Stability against breakup of charges (+2, −1, +3, −2, −2) of masses (10, 5, 1, 1, 1)

Five point charges move in continuous three-dimensional space, with H = Σ pᵢ²/2mᵢ + Σᵢ<ⱼ qᵢqⱼ/rᵢⱼ and ħ = 1. Particles 1 to 5 have charges +2, −1, +3, −2, −2 and masses 10, 5, 1, 1, 1. E is the bottom of the spectrum, at zero total momentum, with identical particles symmetric in space. Labels such as 12 name groups of particles. Is there a bound state, and by how much?

All bounds are rounded outwards (lower ones down, upper ones up), with T and the required −V rounded up. Percentages come from the printed numbers and, except the first trial function's, are rounded down.

By the HVZ theorem the continuum starts at the lowest breakup into two fragments. A trial energy proves binding only against lower bounds on those. A fragment with no attraction counts as 0, and a pair with attraction −g/r and ν = 1/mᵢ + 1/mⱼ has −g²/(2ν). Triples are bounded below by a verified local energy (Barta) or by their pairs, and quadruples by a splitting into triples. Upper bounds come from Gaussians or from their own breakups. Rounded outwards:
12: g = 2, ν = 0.3, energy [−6.6667, −6.6666]
14, 15: g = 4, ν = 1.1, energy [−7.2728, −7.2727]
23: g = 3, ν = 1.2, energy −3.75
34, 35: g = 6, ν = 2, energy −9
123: [−6.6793, −6.6666], not shown to be below its pair 12
124, 125: [−9.0930, −9.0704], at least 24% below its pair 14
134, 135: [−9.0228, −9.0000], not shown to be below its pair 34
145: [−7.6796, −7.6396], at least 5.0% below its pair 14
234, 235: [−10.1034, −10.0830], at least 12% below its pair 34
345: [−11.7818, −11.7576], at least 30% below its pair 34
1234, 1235: [−15.7950, −15.6666]
1245: [−10.6503, −9.0704]
1345: [−19.0439, −16.8553]
2345: [−12.0585, −11.7576]

The breakups, up to symmetry, are:
fragments | their charges | energy
345 + 12 | −1, +1 | [−18.4485, −18.4242]
124 + 35 | −1, +1 | [−18.0930, −18.0704]
234 + 15 | 0, 0 | [−17.3762, −17.3557]
1345 + 2 | +1, −1 | [−19.0439, −16.8553]
1234 + 5 | +2, −2 | [−15.7950, −15.6666]
2345 + 1 | −2, +2 | [−12.0585, −11.7576]
145 + 23 | −2, +2 | [−11.4296, −11.3896]
1245 + 3 | −3, +3 | [−10.6503, −9.0704]
134 + 25 | +3, −3 | [−9.0228, −9.0000]
123 + 45 | +4, −4 | [−6.6793, −6.6666]
245 + 13 | −5, +5 | 0
The threshold is in [−19.0439, −18.4242]. If the lowest breakup has oppositely charged fragments, their 1/r tail binds them. So it's enough to get below the breakups whose fragments aren't oppositely charged, which lie at or above −17.3762 (234 + 15). The fragments 345 + 12 already do, so the system is bound whatever a trial function gives.

A first trial function is exp(−Σ aᵢⱼrᵢⱼ²), with a₁₂ = 12, a₁₄ = a₁₅ = 0.37, a₂₃ = 0.067, a₃₄ = a₃₅ = 1.4 and the rest zero. Its kinetic energy is (3/2)Σaν ≈ (3/2)(12 × 0.3 + 2 × 0.37 × 1.1 + 0.067 × 1.2 + 2 × 1.4 × 2) ≈ 15.14. Each ⟨1/r⟩ is √(8/(πΩ)), where Ω is the pair's resistance in a network of conductances aᵢⱼ: Ω₁₂ = 0.08292, Ω₁₃ = 1.534, Ω₁₄ = Ω₁₅ = 1.525, Ω₂₃ = 1.600, Ω₂₄ = Ω₂₅ = 1.594, Ω₃₄ = Ω₃₅ = 0.6320, Ω₄₅ = 1.130. The potential energy is −2 × 5.542 + 6 × 1.288 − 8 × 1.292 − 3 × 1.262 + 4 × 1.264 − 12 × 2.007 + 4 × 1.501 ≈ −30.50. The total, about −15.36, is 19% short of −19.0439.

Sums of such Gaussians, symmetrized and with every aᵢⱼ locally optimized as a random search adds terms, under a growing cap on their widths, give in ball arithmetic the upper bounds U. Margins are relative, and rounded down.
Gaussians | U | margin below −19.0439 | below −18.4242 (no proof) | seconds
1 | −16.62 | −12.8% | −9.80% | 0.02
4 | −18.92 | −0.651% | 2.69% | 0.1
12 | −19.76 | 3.76% | 7.25% | 0.5
35 | −20.1092 | 5.59% | 9.14% | 1.6
100 | −20.1966 | 6.05% | 9.61% | 5.0
300 | −20.2140 | 6.14% | 9.71% | 27

U first passes −19.0439 with 12 Gaussians. The system is bound, by at least 1.17. A separate splitting of H into triples gives E ≥ −26.108, so the binding energy is at most 7.69.

In the last trial state (⟨1/r⟩ is rounded so as to raise the energy, and ⟨r⟩ is uncertified):
pairs | qᵢqⱼ | ⟨1/r⟩ | ⟨r⟩ | ⟨r⟩ of the pair alone
12 | −2 | 5.8196 | 0.272 | 0.225
13 | +6 | 1.5906 | 0.792 | –
14, 15 | −4 | 2.1512 | 0.705 | 0.413
23 | −3 | 1.7069 | 0.795 | 0.600
24, 25 | +2 | 1.8052 | 0.753 | –
34, 35 | −6 | 2.4432 | 0.635 | 0.500
45 | +4 | 1.5244 | 0.851 | –
Its potential energy is thus V ≤ −40.425, and its kinetic energy is found to be T ≤ 20.824/m₁ + 17.636/m₂ + 5.6770/m₃ + 4.4640/m₄ + 4.4640/m₅. For other masses the same state, best dilated, gives E ≤ −V²/(4T). That proves binding if it's below each breakup whose fragments don't have opposite charges, since a 1/r tail binds any that do. For a fragment of three or more, lighter particles keep the lower bound, and ones f times as heavy at worst multiply it by f. For example:
change | T | E ≤ | those breakups ≥ | verdict
m₁ × 0.8 | 20.736 | −19.702 | −17.215 (14 + 235) | bound
m₁ × 1.25 | 19.799 | −20.634 | −17.511 (14 + 235) | bound
m₂ × 0.8 | 21.097 | −19.365 | −17.377 (14 + 235) | bound
m₂ × 1.25 | 19.510 | −20.940 | −19.902 (14 + 235) | bound
m₃ × 0.8 | 21.634 | −18.884 | −17.377 (14 + 235) | bound
m₃ × 1.25 | 19.080 | −21.412 | −19.902 (14 + 235) | bound
m₄ × 0.8 | 21.331 | −19.152 | −17.377 (15 + 234) | bound
m₄ × 1.25 | 19.322 | −21.144 | −19.902 (15 + 234) | bound
m₄ and m₅ × 0.8 | 22.447 | −18.200 | −16.030 (14 + 235) | bound
m₄ and m₅ × 1.25 | 18.429 | −22.168 | −21.519 (14 + 235) | bound
At the original masses it's enough that −V ≥ 39.242 > √(4 × 20.215 × 19.0439). The repulsions add up to at most 22.87 and can only raise thresholds, so they could all be 5.1% stronger.